The binding threshold of a well with an algebraic tail in four dimensions

(a) A particle in four dimensions has H = −∇² + V with V = gP and P = 1/(1 + r²)³ − 2/(1 + r²)⁴ (ħ²/2m = 1). Enclose the coupling g* > 0 above which it has a negative level with angular momentum ℓ = 1.
(b) As in (a), with ℓ = 3.

Bounds are rounded outwards (lower ones down, upper ones up). Gaps and percentages come from the rounded numbers as printed.

(a) Writing ψ = rYf(r), with Y a spherical harmonic, makes f a radial function in 6 dimensions, with ∇²f = f″ + 5f′/r and weight r⁵. Put y = 1/(1 + r²) ∈ (0, 1], so that y′ = −2ry², r² = 1/y − 1 and P = y³ − 2y⁴. For real W(r), integrating ‖f′ + Wf‖² by parts gives H = A†A + U, with A = d/dr + W and U = V + div W − W², where div W = W′ + 5W/r. As A†A ≥ 0, H ≥ inf U, and a number lies under U if the difference can be written with no negative term. If U ≥ 0 at some g, nothing binds there or at any smaller g.

At g = 87, W = r(y + 14y²) has
  div W = 4y + 30y² + 56y³ and W² = y + 27y² + 168y³ − 196y⁴
  U = 3y + 3y² − 25y³ + 22y⁴ = y(y − 2/3)²(13/3 + 22y) + y(29/27 − y) ≥ 0
so g* ≥ 87.

Take f = φ = y⁶. Averaging over the normalized φ², ⟨yⁿ⁺¹⟩/⟨yⁿ⟩ = (n + 9)/(n + 12), so ⟨y⟩ = 3/4, ⟨y²⟩ = 15/26, ⟨y³⟩ = 165/364 and ⟨y⁴⟩ = 33/91. Then
  kinetic = ⟨144y − 144y²⟩ = 108 − 1080/13 = 324/13
  potential/g = ⟨y³ − 2y⁴⟩ = 165/364 − 66/91 = −99/364
so it binds once g > (324/13)/(99/364) = 1008/11, and g* ≤ 1008/11 < 91.7.

So 87.0 ≤ g* ≤ 91.7, a gap of 5.2% of g* itself. Numerically (uncertified) g* ≈ 89.92. On the same scale the lower bound misses it by 3.2%, and the upper by 2.0%.

(b) Writing ψ = r³Yf(r), with Y a spherical harmonic, makes f a radial function in 10 dimensions, with ∇²f = f″ + 9f′/r and weight r⁹. For real W(r), integrating ‖f′ + Wf‖² by parts gives H = A†A + U, with A = d/dr + W and U = V + div W − W², where div W = W′ + 9W/r.

At g = 273, W = r(4y + 24y²) has
  div W = 32y + 152y² + 96y³ and W² = 16y + 176y² + 384y³ − 576y⁴
  U = 16y − 24y² − 15y³ + 30y⁴ = y(y − 2/3)²(25 + 30y) + y(44/9 − 4y) ≥ 0
so g* ≥ 273.

Take f = φ = y¹¹. Averaging over the normalized φ², ⟨yⁿ⁺¹⟩/⟨yⁿ⟩ = (n + 17)/(n + 22), so ⟨y⟩ = 17/22, ⟨y²⟩ = 153/253, ⟨y³⟩ = 969/2024 and ⟨y⁴⟩ = 969/2530. Then
  kinetic = ⟨484y − 484y²⟩ = 374 − 6732/23 = 1870/23
  potential/g = ⟨y³ − 2y⁴⟩ = 969/2024 − 969/1265 = −2907/10120
so it binds once g > (1870/23)/(2907/10120) = 48400/171, and g* ≤ 48400/171 < 283.1.

So 273.0 ≤ g* ≤ 283.1, a gap of 3.6% of g* itself. Numerically (uncertified) g* ≈ 280.71. On the same scale the lower bound misses it by 2.7%, and the upper by 0.85%.